First hole band in a continuum model of twisted bilayer MoS₂ at 3.7°

Take a moiré period of 4.9 nm and a mass of 0.55 mₑ, rounded so that a wave p = (h, j), in reciprocal vectors 60° apart, costs 152|p|² = 152(h² + hj + j²) meV. Summing over g = (1, 0), (−1, 1), (0, −1), and with illustrative couplings, one valley's holes see −10 Σ cos(g·r + 75°) in layer 1 and −10 Σ cos(g·r − 75°) in layer 2. Tunnelling out of layer 2 multiplies by −6 Σ exp(iq·r), over q = (−1/3, −1/3), (2/3, −1/3), (−1/3, 2/3). Bloch vector k has p = k + G + K in layer 1 and k + G − K in layer 2, with K = (1/3, 1/3). G is any reciprocal vector. With bands E₁(k) ≤ E₂(k) ≤ …, bound the first one's width W and the gap Δ = min E₂ − max E₁, and test whether the band is topological.

Bounds not marked as approximate are rounded outwards (lower ones down, upper ones up), scaled squared distances up and margins down. Percentages and bounds on W and Δ come from the printed numbers.

The potential is at least −21.3 and the tunnelling at most 18 in norm, so H ≥ 152|p|² − 39.3. Using that on the waves beyond a cutoff, in the Schur complement, gives a lower matrix to set against Ritz's. At Γ and ±K, combine each wave with its turns by 120°, which takes (1, 0) to (−1, 1), and by 240°, weighted by 1, ωᵐ and ω²ᵐ, with ω = exp(2πi/3). H conserves this rotation index m, and the waves with |p|² ≤ 1/3 give these small matrices:

k | m | layer: diagonal entry | size of coupling | lowest level ≤ | with more waves
Γ | 0 | 1: 152/3 − 10 cos 75° ≈ 48.08; 2: 152/3 − 10 cos 75° ≈ 48.08 | 12 | 36.1 | [35.4, 35.5]
Γ | 1 | 1: 152/3 − 10 cos 195° ≈ 60.33; 2: 152/3 − 10 cos 195° ≈ 60.33 | 6 | 54.4 | [52.5, 52.6]
Γ | 2 | 1: 152/3 − 10 cos 315° ≈ 43.60; 2: 152/3 − 10 cos 315° ≈ 43.60 | 6 | 37.6 | [37.4, 37.5]
K | 0 | 1: 152/3 − 10 cos 75° ≈ 48.08; 2: 0 | 6√3 | −2.1 | [−3.2, −3.1]
K | 1 | 1: 152/3 − 10 cos 315° ≈ 43.60 | – | 43.6 | [42.5, 42.6]
K | 2 | 1: 152/3 − 10 cos 195° ≈ 60.33 | – | 60.4 | [58.6, 58.7]

Inversion with the layers swapped gives −K the levels of K, with the same m. In the whole zone |k| ≤ 1/√3, and one lower matrix serves for all levels below 44 if the omitted waves lie higher:

waves | omitted waves at least | upper − lower for E₁ and E₂ at the corners
24 | 152(√(13/3) − 1/√3)² − 39.3 ≈ 305 | up to about 0.066
42 | 152(√(19/3) − 1/√3)² − 39.3 ≈ 532 | up to about 0.00017

The symmetry k → −k, the rotations and a mirror with complex conjugation leave 1/12 of the zone, a triangle with corners Γ = (0, 0), M = (1/2, 0) and K = (1/3, 1/3). Cut it into cells, and let μ ≤ E₁ be the lower matrix's least eigenvalue. For any point c, μ − 152|k − c|² is concave in k, so its least value at the corners bounds the whole cell. With rounded entries, four triangles give E₁ ≥ −3.3:

corners | μ there | c | 152 × squared distance to c | least difference
Γ, M, (1/6, 1/6) | 35.4, 4.4, 8.3 | (0.38, 0.06) | 26.0, 1.7, 5.2 | 2.7
(1/6, 1/6), (1/3, 1/12), K | 8.3, 4.7, −3.2 | (0.33, 0.31) | 10.8, 7.7, 0.1 | −3.3
(1/3, 1/12), (5/12, 1/6), K | 4.7, −0.4, −3.2 | (0.33, 0.31) | 7.7, 2.4, 0.1 | −3.3
(1/3, 1/12), M, (5/12, 1/6) | 4.7, 4.4, −0.4 | (5/12, 1/6) | 3.2, 3.2, 0 | −0.4

From above, freeze each cell's lowest state at its centre. Its energy is convex in k, so the corners prove E₁ ≤ 38.9:

corners | frozen state's energy there
Γ, (1/4, 0), (1/12, 1/12) | 38.9, 14.8, 22.9
(1/12, 1/12), (1/4, 0), (1/6, 1/6) | 22.3, 15.5, 9.2
(1/6, 1/6), M, K | 8.9, 8.1, −2.3
(1/4, 0), M, (1/6, 1/6) | 14.6, 5.9, 10.6

E₂ is bounded from below like E₁, after adding to the lower matrix a large multiple of the projector on the centre's lowest state, which has rank one. Conversely, E₁ ≤ −3.120 at K, E₁ ≥ 35.492 at Γ and E₂ ≤ 16.723 at M, so Δ ≤ −18.769 and W ≥ 38.612. The slack is the distance to that, as a share of it. Now bisect the worst cell repeatedly, each half keeping its parent's bound if that is better. Here the corner values and distances aren't rounded.

triangles, at most | min E₁ ≥ | max E₁ ≤ | min E₂ ≥ | W ≤ | slack | time
4 | −3.2 | 38.9 | 13.7 | 42.1 | 9.0% | 92 ms
16 | −3.186 | 35.510 | 16.672 | 38.696 | 0.22% | 0.3 s

So 38.612 ≤ W ≤ 38.696 and −18.838 ≤ Δ ≤ −18.769 meV. The bands overlap in energy, so these bounds don't show that band 1 is separate, or decide its Chern number.

As the phase varies from its 75°, these are the lowest state's m and the least margin by which it lies below the next:

phase | Γ | K | −K
10° | 0, by 20 | 0, by 46 | 0, by 46
40° | 0, by 12 | 0, by 47 | 0, by 47
70° | 0, by 3.5 | 0, by 46 | 0, by 46
100° | 2, by 5.1 | 0, by 42 | 0, by 42
130° | 2, by 10 | 0, by 42 | 0, by 42
160° | 2, by 5.8 | 0, by 44 | 0, by 44

So bands 1 and 2 touch at Γ between 70 and 100°.